Temple's bound for H₇⁶⁺ as a piece of the triangular lattice

Nuclei 1–7, each of charge 1, are fixed in the xy plane at (0,2), (1,1), (1,3), (2,0), (2,2), (2,4) and (4,2), with x in units of 1 and y in units of √3. An electron in ℝ³, at distances r₁, …, r₇ from them, has H = −½Δ − 1/r₁ − … − 1/r₇ in atomic units. We enclose its ground energy E from a trial function's mean ⟨H⟩ and variance σ².

Bounds are rounded outwards (lower ones down, upper ones up), and gaps come from the printed numbers. Each basis's ⟨H⟩ and Eckart's numerator are rounded up, and ρ and Eckart's denominator down.

The point group C₂v makes the sites within {2,3} and {4,6} equivalent. The distances, which the sums use unrounded, are
site | to 1 | to 2 | to 3 | to 4 | to 5 | to 6 | to 7 | others' charge/distance, summed | ⟨H⟩ in its 1s orbital
1 | 0 | 2 | 2 | 4 | 2 | 4 | 4 | 2.25 | −2.67
2 | 2 | 0 | 3.46 | 2 | 2 | 5.29 | 3.46 | 2.27 | −2.68
4 | 4 | 2 | 5.29 | 0 | 3.46 | 6.93 | 4 | 1.62 | −2.09
5 | 2 | 2 | 2 | 3.46 | 0 | 3.46 | 2 | 2.58 | −2.96
7 | 4 | 3.46 | 3.46 | 4 | 2 | 4 | 0 | 1.83 | −2.30

The ground state has no node, so the group leaves it unchanged, and all trial functions below are invariant too. If ρ is at most the next level of that symmetry, then ⟨(H−E)(H−ρ)⟩ ≥ 0, so E ≥ ⟨H⟩ − σ²/(ρ − ⟨H⟩) once ⟨H⟩ < ρ. Birman–Schwinger with N Sturmian shells on each of the 7 sites and a bounded tail certifies these floors under the first three such levels:
N | lowest | second | third | time
2 | −4.63 | −4.53 | −4.51 | 20 ms
4 | −3.32 | −2.82 | −2.72 | 20 ms
6 | −3.18 | −2.60 | −2.40 | 70 ms
8 | −3.17 | −2.56 | −2.34 | 0.2 s
12 | −3.154 | −2.546 | −2.309 | 2.5 s
So take ρ = −2.55.

As a first trial function u, add up
5e^(−1.2r₁²);
5e^(−1.2rᵢ²) for i = 2,3;
e^(−1.2rᵢ²) for i = 4,6;
4e^(−0.15r₅²) + 10e^(−1.2r₅²);
−e^(−0.15r₇²) + e^(−1.2r₇²).
With T = −½Δ and V = T − H, normalized u has ⟨T⟩ = 0.567, ⟨V⟩ = 3.622, ‖Tu‖² = 1.142, 2⟨Tu,Vu⟩ = 5.590 and ⟨V²⟩ = 14.421. So ⟨H⟩ is in [−3.055, −3.054] and σ² = ‖Hu‖² − ⟨H⟩² ≈ 1.142 − 5.590 + 14.421 − 9.330, from unrounded integrals, is at most 0.643, which gives E ≥ −3.055 − 0.643/0.504 ≥ −4.34.

Now give each site Gaussians with exponents 0.03×2.5ʲ, j = 0–31 for s, 1–10 for p, 1–6 for d and 2–4 for f, and keep their combinations of that symmetry; the interval integrals take 16 s. Temple uses the Ritz vector, and Lehmann's bound is Temple's maximized over the basis, which grows in j or in angular momentum, whichever gives the smaller σ². The split is the percentage of σ² within 0.1 of a site, from 0.1 to 1, and beyond 1 (uncertified).
basis | size | ⟨H⟩ | σ² ≤ | split | Temple | Lehmann | its gap/(−E)
s, j≤3 | 20 | −3.077 | 0.534 | 34/53/13 | −4.10 | −4.01 | 30%
s, j≤6 | 35 | −3.130 | 0.319 | 73/20/7 | −3.68 | −3.61 | 15%
s, j≤10 | 55 | −3.132 | 0.101 | 52/26/22 | −3.31 | −3.29 | 5.0%
s, j≤15 | 80 | −3.1323 | 0.0541 | 11/49/40 | −3.226 | −3.205 | 2.3%
sp, j≤15 | 150 | −3.1497 | 0.0121 | 49/33/18 | −3.170 | −3.167 | 0.55%
spd, j≤15 | 222 | −3.15065 | 0.00573 | 96/3/1 | −3.1602 | −3.1598 | 0.29%
spd, j≤20 | 247 | −3.15065 | 0.000830 | 70/20/10 | −3.1521 | −3.1519 | 0.040%
spd, j≤25 | 272 | −3.150658 | 0.000360 | 32/45/23 | −3.15126 | −3.15104 | 0.012%
spdf, j≤25 | 314 | −3.150670 | 0.000120 | 59/25/16 | −3.15087 | −3.15083 | 0.0051%
spdf, j≤31 | 344 | −3.1506704 | 6.74×10⁻⁵ | 27/45/28 | −3.150783 | −3.150736 | 0.0021%
In the last row Temple's bound is 6.74×10⁻⁵/0.601 ≈ 0.00011 under ⟨H⟩, and beats the Sturmian floor −3.154.

Raising the top exponent from 27940 to 2.7×10⁶ divides σ² by 6.9 and lifts Temple's bound by 0.0081, while the unrounded ⟨H⟩ moves by 8×10⁻⁹. A missing cusp costs variance in proportion to (charge × ψ)² at the site. The best ψ has |ψ| = 0.30 at {1}, |ψ| = 0.25 at {2,3}, |ψ| = 0.031 at {4,6}, |ψ| = 0.52 at {5} and |ψ| = 0.085 at {7}, which, counting every site, predicts shares of 18%, 25%, <1%, 55% and 1%; within 0.1 of the sites, the row spd, j≤15 has 18%, 26%, <1%, 54% and 1%.

Leaving out some of the 344 functions moves the two unrounded bounds as follows:
left out | ⟨H⟩ rises by | Lehmann falls by
j>10 | 6.7×10⁻⁶ | 0.082
exponents up to 0.075 | 3.9×10⁻⁷ | 2.1×10⁻⁶
p | 0.00062 | 0.0087
d | 0.00068 | 0.0058
f | 1.2×10⁻⁵ | 0.00021
those on {1} | 0.0080 | 0.0068
those on {2,3} | 0.013 | 0.027
those on {4,6} | 0.00019 | 0.0015
those on {5} | 0.027 | 0.036
those on {7} | 0.00066 | 0.00079

The second level's floor from N = 2, −4.53, is under E itself and can't serve as ρ. With ρ = −2.82 from N = 4, Temple's last gap would be 0.00020 in place of 0.00011. Ignoring symmetry, ρ couldn't exceed the first excited level, about −2.652 (uncertified), which would widen the gap at least 1.2-fold. Lehmann's method with two levels under ρ = −2.31 gives E ≥ −3.150717. Its floor for the second level of this symmetry, with the second Ritz value, puts that level in [−2.54046, −2.54033], which is [0.61021, 0.61039] above E. By Eckart's inequality, at most (⟨H⟩ − E)/(ρ − E) ≤ 4.7×10⁻⁵/0.600 ≤ 7.9×10⁻⁵ of the last Ritz vector's squared norm lies outside the true state. Altogether −3.150717 ≤ E ≤ −3.1506704.